²⁹Si in the d5/2–s1/2 shell model with pairing and quadrupole forces

²⁹Si is modelled as six protons and seven neutrons outside an inert ¹⁶O core, in the finite basis of the orbits 0d5/2 and 1s1/2 at ε = 0 and 0.9 MeV. They interact only through isovector pairing of time-reversed states, with G = 0.8 MeV (so that a J = 0 pair in one orbit gains (j + ½)G), and the force −0.2 MeV·(r₁r₂/b²)² P₂(cos θ₁₂) between distinct nucleons, for oscillator orbitals of length b. Bound the ground-state energy E, the lowest of 34 levels.

After allowing for any numerical error, bounds are rounded outwards (lower ones down, upper ones up). Gaps come from the printed numbers, and each set of other percentages is rounded to sum to 100%.

Diagonal elements of the interaction V, in MeV:
d5/2–d5/2, J = 0…5: −2.96, −0.37, −0.06, 0.23, 0.28, −0.20
d5/2–s1/2, J = 2, 3: 0.08, −0.40 (T = 0) and −0.08, 0.40 (T = 1)
s1/2–s1/2, J = 0, 1: −0.80, 0
Between J = 0 pairs in d5/2, s1/2, V ≈ [−2.96, −2.08; −2.08, −0.80].

Average over all determinants of protons (d5/2)⁶, neutrons (d5/2)⁶ (s1/2)¹. Pair counts times means of the unrounded V, isospin 0 then 1, are 21·(−0.080) + 45·(−0.048) for d5/2–d5/2 and 3·(−0.200) + 9·0.200 for d5/2–s1/2. With Σε = 0.9, this centroid, which E can't exceed, is about −1.74.

H is the sum over 78 pairs of V + (ε₁ + ε₂)/12, whose lowest eigenvalues, with their (J, T), are at least −4.183 (0, 1), −0.698 (3, 0), −0.649 (1, 0) and −0.433 (2, 1). So E ≥ 78·(−4.183) ≥ −326.28. By Sasaki's bound one pair state holds at most (13 − 1)/2 = 6 pairs, so filling the multiplets gives E ≥ 18·(−4.183) + 42·(−0.698) + 18·(−0.649) ≥ −116.30.

Minimizing ⟨H⟩ over two-body density matrices that obey necessary conditions gives a lower bound. Coupled to good angular momentum, the matrix has 16 entries, with ⟨T²⟩ ≥ 3/4. D, Q and G require ⟨O†O⟩ ≥ 0 for O = aa, a†a† and a†a, and T1 and T2 require ⟨O†O + OO†⟩ ≥ 0 for a†a†a† and a†a†a, in blocks labelled by the rank and isospin of O. Where a row's optimum clearly violates a block not yet imposed, one is named.
conditions | blocks, largest size | E ≥ | gap | violated eigenvalue | time
D | 8, 2 | −326.26 | 12676% | G(1, 0): −9.2 | 10 ms
DQ | 16, 2 | −10.90 | 261% | G(1, 0): −0.29 | 20 ms
DG | 20, 3 | −8.43 | 163% | Q(3, 0): −0.17 | 20 ms
DQG | 28, 3 | −5.83 | 61% | T2(3/2, 1/2): −0.015 | 30 ms
+T1 | 40, 6 | −5.83 | 61% | T2(3/2, 1/2): −0.015 | 50 ms
+T2 | 55, 18 | −5.64 | 54% | – | 0.1 s
From above, Hartree–Fock (80 ms) gives −1.73 and diagonalization (34 states, 10 ms) gives −4.28. So −5.64 ≤ E ≤ −4.28 MeV, with the lower bound from the +T2 row, whose own certificate isn't printed. Gaps to that upper bound are shares of 2.54 MeV, the trial state's gain below the centroid.

In the trial state, the DQG certificate's squares make up its gap of 1.55 MeV (G 84%, Q 16%). Of its 12 G blocks, these matter most. Listed, from unrounded values, are the lowest eigenvalue at the DQ optimum, the MeV lost if the block is dropped, its squares' value in the trial state, and the main transitions in its leading square.
block | eigenvalue | loss | value | transitions
(1, 0) | −0.29 | 0.40 | 0.57 | 75% d5/2→d5/2, 25% s1/2→s1/2
(2, 0) | −0.21 | 0.27 | 0.37 | 70% s1/2→d5/2, 30% d5/2→s1/2
(3, 0) | −0.21 | 0.11 | 0.29 | 46% s1/2→d5/2, 37% d5/2→d5/2, 17% d5/2→s1/2
(5, 0) | −0.15 | 0.082 | 0.06 | 100% d5/2→d5/2

The orbits' occupations (uncertified), and the number of pairs in the fullest J = 0 isotriplet, with I the total spin:
optimum | d5/2 | s1/2 | pairs | ⟨I²⟩
DQ | 10.14 | 2.86 | 4.82 | −17.1
DQG | 10.42 | 2.58 | 3.42 | 0.0
+T1 | 10.42 | 2.58 | 3.42 | 0.0
+T2 | 10.48 | 2.52 | 3.40 | 0.1
Hartree–Fock | 12.00 | 1.00 | 3.00 | 0.8
diagonalization | 11.01 | 1.99 | 3.12 | 0.8
The +T2 optimum is still no state, as an odd number of nucleons has ⟨I²⟩ ≥ 3/4.

The lowest level of each of these spins, with the same H, has these two lower bounds and upper bound:
I | DQG | +T2 | E ≤
1/2 | −5.82 | −5.61 | −4.28
3/2 | −5.75 | −5.31 | 0.15
5/2 | −5.46 | −4.67 | −2.99
7/2 | −4.58 | −3.55 | 0.82
9/2 | −2.78 | −2.02 | 0.99
11/2 | −0.36 | 0.04 | 1.86
13/2 | 2.99 | 2.99 | 3.01
These figures can't order I = 3/2 or 5/2 against I = 1/2. Above the I = 1/2 level, I = 7/2 lies at 0.73 to 6.43, I = 9/2 lies at 2.26 to 6.60 and I = 11/2 lies at 4.32 to 7.47 MeV, and I = 13/2 lies above it too.